Choosing N-representability conditions beyond P, Q and G: 7 electrons in 8 orbitals of the radical cation of methylcyclopropane with its C1–C2 bond stretched to 3.60 Å

C₄H₈⁺, the radical cation of methylcyclopropane (SMILES CC1CC1, with its heavy atoms numbered from the left), with its C1–C2 bond stretched from 1.46 to 3.60 Å. Bond lengths in Å: C2–C3, C2–C4 1.57; C3–C4 1.45; C1–H7 1.10. We keep 7 electrons in 8 atom-centred combinations of ROHF/cc-pVDZ orbitals of the doublet, and freeze the other 24. They are 1 = sp(C2), 2 = sp(C3), 3 = sp(C4), 4 = sp(C1→H7), 5 = s(H7), 6 = p(C1→C2), 7 = sp(C2→C1), 8 = pz(C2).

H = Σ h_pq E_pq + ½ Σ (pq|rs)(E_pq E_rs − δ_qr E_ps), where E_pq = a_p†a_q + b_p†b_q, and a and b annihilate up and down electrons. Our bounds are for this finite model, defined by these rounded integrals, with h_pq = h_qp, (pq|rs) = (qp|rs) = (rs|pq) and all others zero. Repulsion integrals under 5 were replaced by their mean field. All energies are in millihartree.
h11 = −2792, h22 = −2149, h33 = −2156, h44 = −2126, h55 = −1789, h66 = −2014, h77 = −2616, h88 = −2515, h12 = −353, h13 = −353, h14 = −1, h15 = 1, h16 = 17, h17 = −150, h23 = −176, h24 = −1, h25 = −1, h26 = 4, h27 = −67, h28 = −137, h34 = −1, h35 = −1, h36 = 4, h37 = −67, h38 = 137, h45 = −417, h46 = −69, h47 = 6, h48 = 2, h56 = 40, h57 = −3, h58 = −1, h67 = 4
(11|11) = 834, (11|22) = 439, (11|33) = 439, (11|44) = 139, (11|55) = 121, (11|66) = 159, (11|77) = 537, (11|88) = 621, (22|22) = 723, (22|33) = 346, (22|44) = 116, (22|55) = 101, (22|66) = 132, (22|77) = 311, (22|88) = 358, (33|33) = 723, (33|44) = 118, (33|55) = 106, (33|66) = 132, (33|77) = 311, (33|88) = 358, (44|44) = 805, (44|55) = 498, (44|66) = 585, (44|77) = 171, (44|88) = 143, (55|55) = 810, (55|66) = 359, (55|77) = 144, (55|88) = 125, (66|66) = 594, (66|77) = 197, (66|88) = 163, (77|77) = 618, (77|88) = 534, (88|88) = 635
(12|12) = 10, (13|13) = 10, (17|17) = 45, (18|18) = 61, (23|23) = 5, (27|27) = 6, (28|28) = 6, (37|37) = 6, (38|38) = 6, (45|45) = 16, (46|46) = 60, (56|56) = 6, (78|78) = 62
(11|12) = 24, (11|13) = 24, (11|16) = 6, (11|17) = 42, (11|23) = 17, (11|28) = −6, (11|38) = 6, (11|46) = 7, (11|67) = −10, (22|12) = 13, (22|13) = 13, (22|17) = 25, (22|18) = 39, (22|23) = 11, (22|26) = −5, (22|27) = −27, (22|36) = −5, (22|37) = −6, (22|78) = 23, (33|12) = 13, (33|13) = 13, (33|17) = 25, (33|18) = −39, (33|23) = 11, (33|26) = −5, (33|27) = −6, (33|36) = −5, (33|37) = −27, (33|46) = 5, (33|78) = −23, (44|45) = 10, (44|67) = −22, (55|45) = 32, (55|46) = −10, (55|56) = −26, (55|57) = −6, (55|67) = −8, (66|45) = −10, (66|46) = 12, (66|56) = 10, (66|67) = −17, (77|17) = 24, (77|23) = 7, (77|27) = 18, (77|28) = −15, (77|37) = 18, (77|38) = 15, (77|46) = 10, (77|56) = 5, (77|67) = −6, (88|12) = 8, (88|13) = 8, (88|17) = 21, (88|23) = 6, (88|27) = 11, (88|28) = −14, (88|37) = 11, (88|38) = 14, (88|46) = 7, (88|67) = −7
(12|18) = 7, (13|18) = −7, (18|28) = 5, (18|38) = 5, (18|78) = 31, (27|78) = −5, (28|78) = 6, (37|78) = 5, (38|78) = 6

How cheaply can we bound the energy E of the lowest doublet to within 2? The variational 2-RDM (two-electron reduced density matrix) lower bound, or bootstrap, is a semidefinite program. Its unknowns are the one- and two-body moments (expectation values), and it minimizes ⟨H⟩ under conditions that the true state meets. The moments that it finds, the minimizer, need not be those of any state. They can be taken real, and averaged over spin rotations. For an open shell, averaging over rotations makes the program smaller but the bound weaker. We start with the sum rules ⟨N⟩ = 7, ⟨E_pq N⟩ = 7⟨E_pq⟩ and ⟨S²⟩ = ¾, and with ⟨O†O⟩ ≥ 0 for every O that removes two electrons (the P condition), adds two (Q) or moves one (G). At each step we try further conditions, going on to larger ones, up to a limit, if none gains much. We shortlist them by their results, and from that list keep the cheapest that meets the target, or else the cheapest that gains at least half as much as the best.

For orbital 1, say, α1 = a1†a1, β1 = b1†b1, α1′ = 1 − α1, n1 = E11, q1 = n1 − 1, S1 is its spin, and s1 projects on single occupation. A configuration lists the number of electrons in each orbital. The upper bound comes from a trial state, here the lowest doublet eigenvector, at −12073.12. Its main configurations, with their weights rounded down, are 11011111 6.6%, 10111111 6.6%, 11111110 4.9%, 01111111 4.2%, 11111020 3.9%, 20011111 3.8%. Numbers are computed in floating point unless they are called proved. Proved bounds are rounded outwards. Unproved energies and gains can be off by 1 in their last digit, as we round them so that they add up. Working uses the printed numbers, an expectation value given without working uses the unrounded moments, and a 0 may be a small number rounded.

Step 1. P, Q and G give −12110.34, which leaves a gap of 37.22. We show a few of the moments, rounded, in units of 10⁻³. We mostly pick ones that differ a lot from the trial state's, or that a test below depends on.
moment | meaning | trial state | minimizer
q6 | excess electrons in p(C1→C2) | −357 | −439
q4q6 | excess electrons in sp(C1→H7) times excess electrons in p(C1→C2) | −88 | −141
S2·S8 | spin correlation of sp(C3) and pz(C2) | −4 | −90
S3·S8 | spin correlation of sp(C4) and pz(C2) | −3 | −90
E82 | an electron from sp(C3) to pz(C2) | 332 | 428
E83 | an electron from sp(C4) to pz(C2) | −331 | −427
E54q6 | an electron from sp(C1→H7) to s(H7), times excess electrons in p(C1→C2) | −339 | −438
Against the trial state, the minimizer changes the terms of H that move no electrons by −30.5. Among the others, it saves most on moving an electron from sp(C4) to pz(C2) (−32.5), then an electron from sp(C3) to pz(C2) (−32.2).

Erdahl's T1 condition is ⟨O†O + OO†⟩ ≥ 0 for any sum O of products of three annihilators. The three-body terms cancel. T2 is like T1, but for products of a creator followed by two annihilators. The negative eigenvalues of the whole T1 matrix, over spin orbitals, add up to −575 in those units, with most weight on products of the orbitals 456 (11%), 678 (6%), 238 (5%) and 138 (4%). Those of T2 add up to −1801, led by 6†67 (3%), 7†46 (2%), 7†56 (2%) and 6†12 (2%).

To find the numbered tests, we scan thousands of simple inequalities at the minimizer, and pick a few that it breaks, favouring short ones with a large estimated gain.

(1) X = −q4 − q5 − q6, or 3 less the electrons in sp(C1→H7), s(H7) and p(C1→C2), takes integer values, so X² ≥ X.
⟨X⟩ = ⟨−q4 − q5 − q6⟩ = −147 − (−173) − (−439) = 465
⟨X²⟩ = ⟨3 − s4 − s5 − s6 + 2 q4q5 + 2 q4q6 + 2 q5q6⟩ = 3000 − 577 − 590 − 550 + 2(−393) + 2(−141) + 2(73) = 361
⟨½X(X − 1)⟩ = ½(361) − ½(465) = −52, which is impossible. The trial state gives 6.9.

(2) This tests the amplitude for moving an electron from sp(C1→H7) to s(H7) with the T1 operators u = a4a6b6 and v = a5a6b6, writing (u,v) for ⟨u†v + vu†⟩.
(u,u) = ⟨α4α6β6 + α4′α6′β6′⟩ = ⟨1 − α4 − α6 − β6 + α4α6 + α4β6 + α6β6⟩ = 1000 − 573 − 281 − 281 + 151 + 133 + 6 = 155
(v,v) = ⟨α5α6β6 + α5′α6′β6′⟩ = ⟨1 − α5 − α6 − β6 + α5α6 + α5β6 + α6β6⟩ = 1000 − 414 − 281 − 281 + 104 + 127 + 6 = 261
(u,v) = ⟨−a5†a4 + a5†a4α6 + a5†a4β6⟩ = −470 + 124 + 127 = −219
For O = 4u + 3v, (O,O) = 16(155) + 9(261) + 24(−219) = −427, which is impossible. The trial state gives 249. Mixing in 427/676 ≈ 63% of the trial state would repair it, so alone it can close at most that much of the gap.

T2′ extends T2 by letting each of its two squares add its own single annihilators, on any of the same orbitals, to O. Braces limit O to some orbitals. Three sets in braces give the orbitals for each of O's three factors. Doublet or quartet limits O to that spin. We can ask that a few orbitals have a positive reduced density matrix, with only the electron numbers and spins that the other orbitals can complete. Its higher moments are new unknowns, shared with any other condition on those orbitals. Occupation probabilities are only the diagonal of a density matrix: each pattern of up and down electrons on the orbitals gets a nonnegative probability.
A condition's cost is its number of Lagrange multipliers: one for an equation or inequality, and r(r + 1)/2 for each spin block with r rows, which makes 6304 for P, Q and G. Its least eigenvalue is that of its matrix at the current minimizer, in the moments' units, with a row for each distinct product of operators. Its gain is the rise in the bound when we add it and solve again. A density matrix has a row for each allowed state. Higher moments are chosen to make the least eigenvalue as large as possible, even where kept conditions share them.
To search for good orbitals for a type of condition, we estimate the gains of many choices, solve with up to three of the most promising, and list the best. Other candidates may just take the orbitals of a numbered test. In all we solve with 16 conditions, and list 10.
condition | cost | least eigenvalue | gain
(1) alone | 1 | – | 9.49
(2) alone | 1 | – | 2.73
occupation probabilities of {4,5,6} | 36 | −1.1 | 10.69
(1) for every choice of orbitals | 56 | – | 9.49
density matrix of {4,5,6} | 105 | −1.3 | 13.13
T1 on {4,5,6,7} | 220 | −22 | 11.13
T2′ on {6,7}†{1}{2,3,7} | 274 | −4.9 | 0.17
(2) for every choice of orbitals | 336 | – | 2.73
T2 on {4,5,6} | 423 | −2.8 | 0.65
quartet T1 on {1,2,3,4,5,6,7} | 630 | −12 | 3.80
We keep (1) alone, and the gap falls to 27.73.

Step 2. The unit is now 10⁻⁴.
moment | meaning | trial state | minimizer
q5q7 | excess electrons in s(H7) times excess electrons in sp(C2→C1) | −864 | −622
S2·S8 | spin correlation of sp(C3) and pz(C2) | −37 | −596
S3·S8 | spin correlation of sp(C4) and pz(C2) | −28 | −593
S5·S6 | spin correlation of s(H7) and p(C1→C2) | −192 | −445
E83 | an electron from sp(C4) to pz(C2) | −3309 | −3842

The negative eigenvalues of T1 add up to −4844, led by 456 (7%), 677 (6%), 678 (5%) and 238 (4%). Those of T2 add up to −17248, led by 6†67 (2%), 7†45 (2%), 6†68 (1%) and 6†13 (1%).

(3) This tests the amplitude for moving an electron from p(C1→C2) to sp(C2→C1) with the T2 operators u = b7†a4a5 and v = b6†a4a5.
(u,u) = ⟨α4α5β7′ + α4′α5′β7⟩ = ⟨β7 + α4α5 − α4β7 − α5β7⟩ = 6163 + 21 − 3750 − 2460 = −26, which is already impossible
(v,v) = ⟨α4α5β6′ + α4′α5′β6⟩ = ⟨β6 + α4α5 − α4β6 − α5β6⟩ = 3060 + 21 − 1510 − 1519 = 52
(u,v) = ⟨b7†b6 − b7†b6α4 − b7†b6α5⟩ = 3394 − 1938 − 1512 = −56
For O = 2u + v, (O,O) = 4(−26) + 52 + 4(−56) = −276, which is impossible. The trial state gives 61.

(4) X = α4 + α5 + α6 − 1 takes integer values, so X(X − 1) ≥ 0.
⟨½X(X − 1)⟩ = ⟨1 − α4 − α5 − α6 + α4α5 + α4α6 + α5α6⟩ = 10000 − 5772 − 4218 − 3060 + 21 + 1755 + 1222 = −52, which is impossible. The trial state gives 0.

We solve with 13 conditions, and list 8.
condition | cost | least eigenvalue | gain
(4) alone | 1 | – | 1.03
(3) with any coefficients | 3 | −56 | 0.30
density matrix of {4,5,6} | 105 | −3.3 | 3.64
T2 on {4,5,6} | 423 | −37 | 1.17
quartet T1 on {1,2,3,4,5,6,7} | 630 | −81 | 2.09
T1 on {1,2,3,7,8} | 875 | −153 | 6.88
density matrix of {4,5,6,7} | 944 | −2.6 | 6.96
T2′ on {1,3,7}†{2,3}{1,2,3,8} | 1201 | −55 | 1.88
The last addition has raised the gain of T2 on {4,5,6} from 0.65 to 1.17. We keep the density matrix of {4,5,6}, and the gap falls to 24.09.

Step 3. The unit is now 10⁻³.
moment | meaning | trial state | minimizer
s7 | sp(C2→C1) singly occupied | 607 | 674
S2·S8 | spin correlation of sp(C3) and pz(C2) | −4 | −62
S3·S8 | spin correlation of sp(C4) and pz(C2) | −3 | −62
E83 | an electron from sp(C4) to pz(C2) | −331 | −386
E76n7 | an electron from p(C1→C2) to sp(C2→C1), times electrons in sp(C2→C1) | 626 | 504

The negative eigenvalues of T1 add up to −510, led by 677 (6%), 456 (5%), 238 (4%) and 678 (4%). Those of T2 add up to −1776, led by 6†67 (3%), 6†68 (2%), 7†45 (2%) and 7†67 (1%).

(5) This tests the amplitude for moving an electron from p(C1→C2) to sp(C2→C1) with the T1 operators u = a6a7b7, v = a6b6a7, w = a1a7b7 and x = a6a8b8.
(u,u) = ⟨α6α7β7 + α6′α7′β7′⟩ = ⟨1 − α6 − α7 − β7 + α6α7 + α6β7 + α7β7⟩ = 16
(v,v) = ⟨α6β6α7 + α6′β6′α7′⟩ = ⟨1 − α6 − β6 − α7 + α6β6 + α6α7 + β6α7⟩ = 58
(w,w) = ⟨α1α7β7 + α1′α7′β7′⟩ = ⟨1 − α1 − α7 − β7 + α1α7 + α1β7 + α7β7⟩ = 139
(x,x) = ⟨α6α8β8 + α6′α8′β8′⟩ = ⟨1 − α6 − α8 − β8 + α6α8 + α6β8 + α8β8⟩ = 232
(u,v) = ⟨b7†b6 − b7†b6α6 − b7†b6α7⟩ = 38
(u,w) = ⟨−a6†a1 + a6†a1α7 + a6†a1β7⟩ = −33
(u,x) = ⟨a8†b8†b7a7⟩ = −20
(v,w) = ⟨−a1†b7†b6a6⟩ = 5
(v,x) = ⟨−a8†b8†b6a7⟩ = 15
(w,x) = 0
For O = 8u − 4v + 2w + x, (O,O) = 64(16) + 16(58) + 4(139) + 232 − 64(38) + 32(−33) + 16(−20) − 16(5) − 8(15) + 4(0) = −1268, which is impossible. The trial state gives 291.

We solve with 12 conditions, and list 7.
condition | cost | least eigenvalue | gain
(5) with any coefficients | 10 | −15 | 0.74
density matrix of {2,3,8} | 105 | −0.73 | 1.45
quartet T1 on {1,2,3,6,7,8} | 210 | −6.6 | 1.80
T2 on {2,3,8} | 423 | −2.8 | 0.16
T1 on {1,2,3,7,8} | 875 | −15 | 6.35
density matrix of {4,5,6,7} | 944 | −0.37 | 3.32
T2′ on {2,3,7}†{2,3}{1,2,3,8} | 1201 | −5.9 | 2.05
We keep T1 on {1,2,3,7,8}, and the gap falls to 17.74.

Step 4.
moment | meaning | trial state | minimizer
q4q6 | excess electrons in sp(C1→H7) times excess electrons in p(C1→C2) | −88 | −103
q5q7 | excess electrons in s(H7) times excess electrons in sp(C2→C1) | −86 | −56
S2·S8 | spin correlation of sp(C3) and pz(C2) | −4 | −49
S3·S8 | spin correlation of sp(C4) and pz(C2) | −3 | −49
E83 | an electron from sp(C4) to pz(C2) | −331 | −381
Against the trial state, the minimizer changes the terms of H that move no electrons by +1.4. Among the others, it saves most on moving an electron from sp(C4) to pz(C2) (−16.9), then an electron from sp(C3) to pz(C2) (−16.6), then an electron from sp(C2) to sp(C2→C1) (−5.9).

The negative eigenvalues of T1 add up to −356, led by 456 (8%), 678 (5%), 677 (5%) and 457 (3%). Those of T2 add up to −1569, led by 6†67 (3%), 7†45 (2%), 6†68 (2%) and 7†67 (2%).

(6) This tests the amplitude for moving an electron from p(C1→C2) to sp(C2→C1) with the T1 operators u = a4a5a6 and v = a4a5a7.
(u,u) = ⟨α4α5α6 + α4′α5′α6′⟩ = ⟨1 − α4 − α5 − α6 + α4α5 + α4α6 + α5α6⟩ = 1000 − 574 − 422 − 310 + 3 + 172 + 131 = 0
(v,v) = ⟨α4α5α7 + α4′α5′α7′⟩ = ⟨1 − α4 − α5 − α7 + α4α5 + α4α7 + α5α7⟩ = 1000 − 574 − 422 − 630 + 3 + 366 + 265 = 8
(u,v) = ⟨−a7†a6 + a7†a6α4 + a7†a6α5⟩ = −348 + 209 + 148 = 9
For O = 2u − v, (O,O) = 4(0) + 8 − 4(9) = −28, which is impossible. The trial state gives 0.3.

(7) This tests the amplitude for moving an electron from p(C1→C2) to sp(C2→C1) with the T2′ operators u = a7†a4a5, v = a6†a4a5 and w = α4′a5.
(u,u) = ⟨α4α5α7′ + α4′α5′α7⟩ = ⟨α7 + α4α5 − α4α7 − α5α7⟩ = 1
(v,v) = ⟨α4α5α6′ + α4′α5′α6⟩ = ⟨α6 + α4α5 − α4α6 − α5α6⟩ = 9
(w,w) = ⟨α4′α5 + α4′α5′⟩ = ⟨1 − α4⟩ = 426
(u,v) = ⟨a7†a6 − a7†a6α4 − a7†a6α5⟩ = −9
(u,w) = ⟨a7†a4α5⟩ = 14
(v,w) = ⟨a6†a4α5⟩ = 17
For O = 14u + 9v − w, (O,O) = 196(1) + 81(9) + 426 + 252(−9) − 28(14) − 18(17) = −1615, which is impossible. The trial state gives 667. So alone it can close at most 1615/2282 ≈ 71% of the gap.

We solve with 19 conditions, and list 12. From a long list like this one we also drop some at random, but never the best of all.
condition | cost | least eigenvalue | gain
(7) alone | 1 | – | 0.31
(6) with any coefficients | 3 | −6.2 | 0.85
T1 on {4}{5}{6,7} | 13 | −6.2 | 1.03
T2′ on {4,6,7}†{4}{5} | 111 | −7.7 | 0.71
T1 on {4,5,6,7} | 220 | −7.6 | 1.59
T2′ on {1,6,7}†{4}{5,6} | 274 | −8.5 | 0.86
quartet T1 on {1,2,3,4,5,6,7} | 630 | −6.7 | 1.01
density matrix of {4,5,6,7} | 944 | −0.36 | 3.49
density matrix of {1,3,7,8} | 944 | −0.08 | 2.40
density matrices of {1,2,7,8} and {1,3,7,8} | 1888 | −0.09 | 5.41
T1 on {1,2,3,6,7,8} | 2695 | −14 | 3.07
T2′ on {1,2,4,5,6,7}†{5,6}{4,6,7} | 3546 | −12 | 1.89
We keep the density matrix of {4,5,6,7}, and the gap falls to 14.25.

Step 5.
moment | meaning | trial state | minimizer
q8 | excess electrons in pz(C2) | −354 | −235
S2·S8 | spin correlation of sp(C3) and pz(C2) | −4 | −55
S3·S8 | spin correlation of sp(C4) and pz(C2) | −3 | −55
E82 | an electron from sp(C3) to pz(C2) | 332 | 391
E83 | an electron from sp(C4) to pz(C2) | −331 | −391

The negative eigenvalues of T1 add up to −283, led by 678 (12%), 677 (5%), 458 (3%) and 367 (3%). Those of T2 add up to −1215, led by 6†67 (3%), 6†68 (2%), 7†67 (2%) and 7†68 (1%).

The Brillouin conditions are ⟨[H, E_pq]⟩ = 0, which holds in any eigenstate.
We solve with 9 conditions, and list 6.
condition | cost | least eigenvalue | gain
Brillouin conditions | 28 | – | 0.12
occupation probabilities of {4,5,8} | 36 | −0.01 | 0.00
quartet T1 | 1596 | −3.5 | 0.53
density matrices of {1,2,7,8} and {1,3,7,8} | 1888 | −0.09 | 5.44
T2 on {2,6,7,8} | 2380 | −17 | 0.34
T2′ on {1,2,3,6,7,8}†{1,7}{2,3,7} | 3546 | −3.7 | 1.22
We keep the density matrices of {1,2,7,8} and {1,3,7,8}, and the gap falls to 8.81.

We stop here, as the program now has too many unknowns.

These five additions cost 3813, and fall short of the target. Leaving out each addition in turn would lose 0.00, 0.00, 2.15, 3.52 and 5.44. For comparison, P, Q and G would leave 14.61 with all of T1 at a cost of 15792, or 13.34 with all of T2′ at a cost of 164856.

For the member of the multiplet with Sz = S, which S₊ annihilates, instead of the average over rotations, P, Q and G alone would cost 18200 and leave an energy gap of 29.56.

For the conditions that we kept, the Lagrange multipliers write H as a constant plus terms with nonnegative expectation values (a sum-of-squares certificate, too long to print). Rounding them and the trial state, checking in exact arithmetic and rounding the result outwards proves −12081.93 ≤ E ≤ −12073.11.
Evaluating the certificate in the trial state shows where the remaining gap is, rounded so as to add up: 1.31 in P, 1.01 in Q, 3.45 in G, 1.98 in T1 on {1,2,3,7,8}, 0.28 in the density matrix of {4,5,6,7} and 0.78 in the density matrices of {1,2,7,8} and {1,3,7,8}. The other conditions have under 0.01 each.